Whole electrons as constraints: HSiNH⁺ as the Si–N bond stretches, (8e, 8o)

The model geometry is linear, with these bond lengths in Å: Si–N 1.51; N–H1 1.01; Si–H2 1.47. From there Si–N is set to r = 1.51, 2.6, 3 and 3.8 Å, the pieces moving rigidly. At each point H is the Coulomb Hamiltonian of 8 electrons in the 8 active orbitals of a ¹B₁ CASSCF/cc-pVDZ solution, with 7 inner orbitals (5 a₁, 1 b₁, 1 b₂) kept full. The orbitals are instead those of ¹A₁ at 1.51 Å. This finite model is defined by its integrals in double precision, and its lower bounds say nothing about the continuum.

The active orbitals are rotated to diagonalize their Löwdin population on one side of the bond, A (N and H1), assigned to A if that exceeds ½, and made natural within each side. At 3.8 Å, A has orbitals 1, 2 and 3 of these (C2v labels):
1 (a₁): σ on N; N 2s 61%, N 2p 37%
2 (b₁): N 2pπ
3 (b₂): N 2pπ
4 (a₁): σ(Si–H2); Si 3s 53%, H2 1s 37%
5 (b₂): Si 3pπ
6 (a₁): σ on Si; Si 3p 44%, Si 3s 38%
7 (a₁): σ*(Si–H2); Si 3p 45%, H2 1s 43%
8 (b₁): Si 3pπ

E(r) is H's lowest singlet eigenvalue, in millihartree (mEh) from −344.304 hartree, and the stretching energy is E(3.8 Å) − E(1.51 Å). Do the density-matrix lower bounds share out fractions of an electron, and what does it buy to forbid that?

Energy bounds are rounded outwards (lower ones down, upper ones up). The gaps and percentages that follow come from the printed numbers.

⟨H⟩ is linear in the one- and two-electron density matrices (the moments), so its minimum under conditions that every state obeys is a lower bound, here certified in interval arithmetic. The minimizing moments are called the optimum. With annihilators a, occupations n = a†a and their total N, ⟨B†B⟩ ≥ 0 for any linear combination B of monomials aa (D), a†a† (Q) or a†a (G). For aaa (T1) or a†aa (T2), the three-electron terms cancel in ⟨B†B + BB†⟩ ≥ 0. The moments are spin-invariant, and obey the sum rules ⟨X(N − 8)⟩ = ⟨XS_z⟩ = 0 for X = 1 or a†a.

A count K, meaning a sum of occupations with integer coefficients, has integer eigenvalues, so ⟨(K − j)(K − j − 1)⟩ ≥ 0 for every whole j. This cut is linear in the moments. It says that if ⟨K⟩ has the fractional part f, then K's variance is at least f(1 − f), where G only asks for 0.

Full CI gives a numerically exact trial state Ψ, and a stretching energy of 212.377 mEh. Each lower bound below is followed by its gap to the trial energy, as a share of that. N_A counts the active electrons on A, and is listed by its mean and variance (rounded and uncertified). A ! marks a variance that no state could have.
r | E ≤ | N_A in Ψ | E ≥ by DQG | its N_A | E ≥ by DQG+T1+T2 | its N_A
1.51 Å | −0.488 | 3.586, 0.786 | −11.11 (5.0%) | 3.581, 0.749 | −1.401 (0.43%) | 3.585, 0.778
2.6 Å | 201.496 | 3.930, 0.082 | 180.0 (10%) | 3.871, 0.080 ! | 199.601 (0.89%) | 3.916, 0.081
3 Å | 204.310 | 3.970, 0.032 | 182.2 (10%) | 3.855, 0.031 ! | 201.08 (1.5%) | 3.906, 0.029 !
3.8 Å | 211.889 | 3.996, 0.004 | 184.7 (13%) | 3.829, 0.004 ! | 203.09 (4.1%) | 3.857, 0.003 !
So at 3.8 Å, DQG and DQG+T1+T2 share the charge between the sides as no state or mixture of states could.

At 3.8 Å, Ψ has the leading weights |21121100⟩ 0.969, |21111110⟩ 0.011, |21101102⟩ 0.0047, |21101120⟩ 0.0042 (digits are occupations), and the mean occupations 2.00, 1.00, 1.00, 1.96, 1.00, 1.00, 0.03, 0.02. The DQG optimum has 1.99, 0.93, 0.91, 1.93, 0.74, 1.33, 0.05, 0.13. A search over coefficients 0 and ±1 now adds, at first one at a time, cuts that are violated by over 0.001 (n with no arrow counts both spins). Each line describes the optimum under the cuts above it, only the first few are shown, and a sum marked ≈ was taken before rounding. From DQG, each line's cut is the best of up to six tried, except an opening one for N_A.

From DQG, where E ≥ 184.7:
K = N_A = n₁ + n₂ + n₃ has the mean 1.990 + 0.925 + 0.914 ≈ 3.829 and, from its terms' variances and covariances, the variance 0.017 + 0.155 + 0.163 + 2(−0.005 − 0.006 − 0.153) ≈ 0.004, below 0.829×0.171 = 0.142 (in Ψ, 3.996 and 0.004). Imposing ⟨(K − 3)(K − 4)⟩ ≥ 0 gives E ≥ 195.99, with 42% of the gap closed.
K = n₃ + n₅ has the mean 1.659 and the variance 0.022, below 0.659×0.341 = 0.225 (in Ψ, 2.000 and 0.000). Imposing ⟨(K − 1)(K − 2)⟩ ≥ 0 gains next to nothing.
K = n₂ + n₃ + n₄↑ − n₆ has the mean 1.657 and the variance 0.196, below 0.657×0.343 = 0.225 (in Ψ, 1.982 and 0.027). Imposing ⟨(K − 1)(K − 2)⟩ ≥ 0 gives E ≥ 196.25, with 42% of the gap closed so far.
K = n₃↑ + n₅ + n₆ − n₄↓ − n₈↓ has the mean 1.469 and the variance 0.207, below 0.469×0.531 = 0.249 (in Ψ, 1.511 and 0.274). Imposing ⟨(K − 1)(K − 2)⟩ ≥ 0 gains next to nothing.
K = n₁↑ + n₄↑ + n₆↑ + n₇↑ + n₈↓ − n₄↓ − n₇↓ − n₈↑ has the mean 1.655 and the variance 0.206, below 0.655×0.345 = 0.226 (in Ψ, 1.498 and 0.276). Imposing ⟨(K − 1)(K − 2)⟩ ≥ 0 gives E ≥ 196.77, with 44% of the gap closed so far.

From DQG+T1+T2, where E ≥ 203.09:
K = N_A = n₁ + n₂ + n₃ has the mean 3.857 and the variance 0.003, below 0.857×0.143 = 0.123 (in Ψ, 3.996 and 0.004). Imposing ⟨(K − 3)(K − 4)⟩ ≥ 0 gives E ≥ 210.401, with 83% of the gap closed.

At 2.6 Å, the orbitals are 1 [σ on N, a₁], 2 [N 2pπ, b₂], 3 [N 2pπ, b₁], 4 [σ(Si–H2), a₁], 5 [σ on Si, a₁], 6 [Si 3pπ, b₂], 7 [σ*(Si–H2), a₁] and 8 [Si 3pπ, b₁], with the first 3 on A. Ψ has the leading weights |21121100⟩ 0.888, |11121110⟩ 0.036, |11122100⟩ 0.031, |21111110⟩ 0.010, and the mean occupations 1.93, 1.01, 1.00, 1.96, 1.03, 1.00, 0.06, 0.02. The DQG optimum has 1.91, 0.99, 0.97, 1.93, 1.19, 0.82, 0.08, 0.11.

From DQG, where E ≥ 180.0:
K = N_A = n₁ + n₂ + n₃ has the mean 1.910 + 0.994 + 0.966 ≈ 3.871 and, from its terms' variances and covariances, the variance 0.095 + 0.092 + 0.071 + 2(−0.017 − 0.017 − 0.056) ≈ 0.080, below 0.871×0.129 = 0.112 (in Ψ, 3.930 and 0.082). Imposing ⟨(K − 3)(K − 4)⟩ ≥ 0 gives E ≥ 180.5, with 2.3% of the gap closed.
K = n₁↑ + n₂ + n₄↓ + n₆ + n₇↑ has the mean 3.789 and the variance 0.081, below 0.789×0.211 = 0.166 (in Ψ, 3.976 and 0.031). Imposing ⟨(K − 3)(K − 4)⟩ ≥ 0 gives E ≥ 180.7, with 3.3% of the gap closed so far.
K = n₅ − n₄↑ has the mean 0.198 and the variance 0.142, below 0.198×0.802 = 0.159 (in Ψ, 0.048 and 0.056). Imposing ⟨K(K − 1)⟩ ≥ 0 gives E ≥ 180.9, with 4.2% of the gap closed so far.
K = n₄↑ + n₇↑ + n₈↓ has the mean 1.058 and the variance 0.043, below 0.058×0.942 = 0.055 (in Ψ, 1.023 and 0.032). Imposing ⟨(K − 1)(K − 2)⟩ ≥ 0 gives E ≥ 181.51, with 7.0% of the gap closed so far.
K = n₅ + n₈↑ has the mean 1.209 and the variance 0.155, below 0.209×0.791 = 0.165 (in Ψ, 1.040 and 0.042). Imposing ⟨(K − 1)(K − 2)⟩ ≥ 0 gives E ≥ 181.63, with 7.6% of the gap closed so far.

From DQG+T1+T2, where E ≥ 199.601:
K = n₂ + n₆ has the mean 1.9518 and the variance 0.0429, below 0.9518×0.0482 = 0.0459 (in Ψ, 2.0003 and 0.0007). Imposing ⟨(K − 1)(K − 2)⟩ ≥ 0 gains next to nothing.

The lower bounds after up to 42 such cuts each (at most 12 a round), with the share of each gap that the cut for N_A alone closes, and that all of them close (– if the search found none violated by over 0.001 at the start, or there was no gap):
r | DQG and cuts | N_A alone | all cuts | DQG+T1+T2 and cuts | N_A alone | all cuts
1.51 Å | −10.93 (4.9%) | – | 1.7% | −1.401 (0.43%) | – | –
2.6 Å | 181.70 (9.3%) | 2.3% (E ≥ 180.5) | 7.9% | 199.602 (0.89%) | – | 0.1%
3 Å | 188.52 (7.4%) | 23% (E ≥ 187.21) | 29% | 202.683 (0.77%) | 50% (E ≥ 202.683) | 50%
3.8 Å | 198.04 (6.5%) | 42% (E ≥ 195.99) | 49% | 210.401 (0.70%) | 83% (E ≥ 210.401) | 83%

At 3.8 Å, DQG with cuts (10 s, the whole search included) is still looser than DQG+T1+T2 without (2.9 s). In this orbital space the stretching energy is at least 184.7 − (−0.488) = 185.188 mEh by DQG, and at least 210.401 − (−0.488) = 210.889 by DQG+T1+T2 and cuts.